Which solvable potential comes closest to the Gaussian well in five dimensions?

In the continuum in five dimensions, H = −∇² + V(r) (ħ = 1, mass ½), with V(r) = −150e^(−r²). With n radial nodes, bound the levels (n = 0, ℓ = 0), (n = 1, ℓ = 0), (n = 0, ℓ = 2) and (n = 2, ℓ = 0) by pointwise comparison with solvable potentials. Errors, in brackets, are relative to the binding energy.

Bounds are rounded outwards (lower ones down, upper ones up). Errors and the gap come from the printed numbers.

Let U be V plus the centrifugal term. If U − W ≥ c everywhere, min–max puts each level above c plus W's level, and U − W ≤ c puts it below. Each c is proved in interval arithmetic, for rounded parameters. Only some of the forms tried are listed. On each side the last is the best, leaving aside any that barely improves on a simpler one. Errors are measured from the middle of the node count's interval.

For n = 0, ℓ = 0, U = −150e^(−r²) + 2/r², and a validated node count gives −93.289 < E < −93.288.
- The Coulomb form, W = s(s − 1)/r² − b/r, has the level −b²/(2n + 2s)². With s = 2 and b = 19: W = 2/r² − 19/r and U − W ≥ −80.51, tightest at r ≈ 0.42. Adding −(19/4)² ≈ −22.56 gives E ≥ −103.1 (11%).
- The Pöschl–Teller form, W = α²s(s − 1)/sinh²(αr) − α²b(b + 1) sech²(αr), has the level −α²(b − s − 2n)² if b > s + 2n. With α = 1.1, s = 2 and b = 10.3: W = 2.42/sinh²(1.1r) − 140.8319 sech²(1.1r) and U − W ≥ −10.512, tightest at r ≈ 0.49. Adding −(1.1·8.3)² ≈ −83.357 gives E ≥ −93.87 (0.62%).
- From below, the search found no gain from moving s away from 2 in the Coulomb form.
- The oscillator form, W = s(s − 1)/r² + b²r², has the level b(4n + 2s + 1). With s = 2 and b = 10.9: W = 2/r² + 118.81r² and U − W ≤ −146.5, tightest at r ≈ 0.48. Adding 10.9·5 ≈ 54.50 gives E ≤ −92.0 (1.4%).
- Pöschl–Teller, with α = 0.9, s = 2 and b = 14.7: W = 1.62/sinh²(0.9r) − 186.9399 sech²(0.9r) and U − W ≤ 37.48, tightest at r = 0. Adding −(0.9·12.7)² ≈ −130.645 gives E ≤ −93.16 (0.14%).
- From above, the search found no gain from moving s away from 2 in the oscillator form.
The gap is 0.76%. This is how far the two best curves lie from U:
r | 0.19 | 0.3 | 0.45 | 0.63 | 0.82
probability inside r | 2% | 14% | 49% | 85% | 98%
Pöschl–Teller, below | 1.49 | 0.76 | 0.05 | 0.53 | 3.01
Pöschl–Teller, above | 0.05 | 0.09 | 0.12 | 0.12 | 0.34

For n = 1, ℓ = 0, U = −150e^(−r²) + 2/r², and a validated node count gives −55.680 < E < −55.679.
- Coulomb, with s = 2 and b = 34.2: W = 2/r² − 34.2/r and U − W ≥ −48.74, tightest at r ≈ 0.53. Adding −(34.2/6)² ≈ −32.49 gives E ≥ −81.3 (46%).
- Pöschl–Teller, with α = 1.1, s = 2 and b = 10.8: W = 2.42/sinh²(1.1r) − 154.2024 sech²(1.1r) and U − W ≥ −1.52, tightest at r ≈ 0.68. Adding −(1.1·6.8)² ≈ −55.95 gives E ≥ −57.5 (3.3%).
- Oscillator, with s = 2 and b = 9.67: W = 2/r² + 93.5089r² and U − W ≤ −137.69, tightest at r ≈ 0.69. Adding 9.67·9 ≈ 87.03 gives E ≤ −50.6 (9.1%).
- Pöschl–Teller, with α = 0.93, s = 2.01 and b = 13.9: W = 1.75583349/sinh²(0.93r) − 179.129439 sech²(0.93r) and U − W ≤ 29.067, tightest at r ≈ 0.81. Adding −(0.93·9.89)² ≈ −84.598 gives E ≤ −55.53 (0.27%).

For n = 0, ℓ = 2, U = −150e^(−r²) + 12/r², and a validated node count gives −53.0551 < E < −53.0550.
- Coulomb, with s = 4 and b = 50.5: W = 12/r² − 50.5/r and U − W ≥ −20.71, tightest at r ≈ 0.63. Adding −(50.5/8)² ≈ −39.85 gives E ≥ −60.6 (14%).
- Pöschl–Teller, with α = 1.1, s = 4 and b = 10.6: W = 14.52/sinh²(1.1r) − 148.7816 sech²(1.1r) and U − W ≥ −1.215, tightest at r ≈ 0.63. Adding −(1.1·6.6)² ≈ −52.708 gives E ≥ −53.93 (1.6%).
- The Morse form, W = α²b²(e^(−2α(r − s)) − 2e^(−α(r − s))), has the level −α²(b − n − ½)² if b > n + ½, on the whole line, which only lowers it. With α = 2.3, s = 0.579 and b = 3.68: W = 71.639296[e^(−4.6(r − 0.579)) − 2e^(−2.3(r − 0.579))] and U − W ≥ −0.152, tightest at r ≈ 0.45 and 0.78. Adding −(2.3·3.18)² ≈ −53.495 gives E ≥ −53.65 (1.1%).
- Kratzer, with s = 7.92 and b = 190: W = 54.8064/r² − 190/r and U − W ≤ 93.2, tightest at r ≈ 0.57 and 1.3. Adding −(190/15.84)² ≈ −143.88 gives E ≤ −50.6 (4.6%).
- Pöschl–Teller, with α = 0.96, s = 4.04 and b = 13.3: W = 11.31872256/sinh²(0.96r) − 175.279104 sech²(0.96r) and U − W ≤ 26.0404, tightest at r ≈ 0.53. Adding −(0.96·9.26)² ≈ −79.0250 gives E ≤ −52.984 (0.13%).

For n = 2, ℓ = 0, U = −150e^(−r²) + 2/r², and a validated node count gives −25.744 < E < −25.743.
- Morse, with α = 2.3, s = 0.377 and b = 4.87: W = 125.462401[e^(−4.6(r − 0.377)) − 2e^(−2.3(r − 0.377))] and U − W ≥ −0.47, tightest at r ≈ 0.20, 0.98 and ∞. Adding −(2.3·2.37)² ≈ −29.71 gives E ≥ −30.2 (17%).
- Pöschl–Teller, with α = 1.1, s = 2 and b = 10.9: W = 2.42/sinh²(1.1r) − 156.9491 sech²(1.1r) and U − W ≥ 0, tightest at r ≈ 0.72 and ∞. Adding −(1.1·4.9)² ≈ −29.05 gives E ≥ −29.1 (13%).
- Kratzer, with s = 5.69 and b = 139: W = 26.6861/r² − 139/r and U − W ≤ 65.89, tightest at r ≈ 0.40 and 1.5. Adding −(139/15.38)² ≈ −81.68 gives E ≤ −15.7 (39%).
- Pöschl–Teller, with α = 0.98, s = 2.02 and b = 12.8: W = 1.97880816/sinh²(0.98r) − 169.645056 sech²(0.98r) and U − W ≤ 18.864, tightest at r ≈ 1.1. Adding −(0.98·6.78)² ≈ −44.148 gives E ≤ −25.28 (1.8%).

By these comparisons, the step from (n = 1, ℓ = 0) up to (n = 0, ℓ = 2) is between 1.8 and 4.6, which proves their order.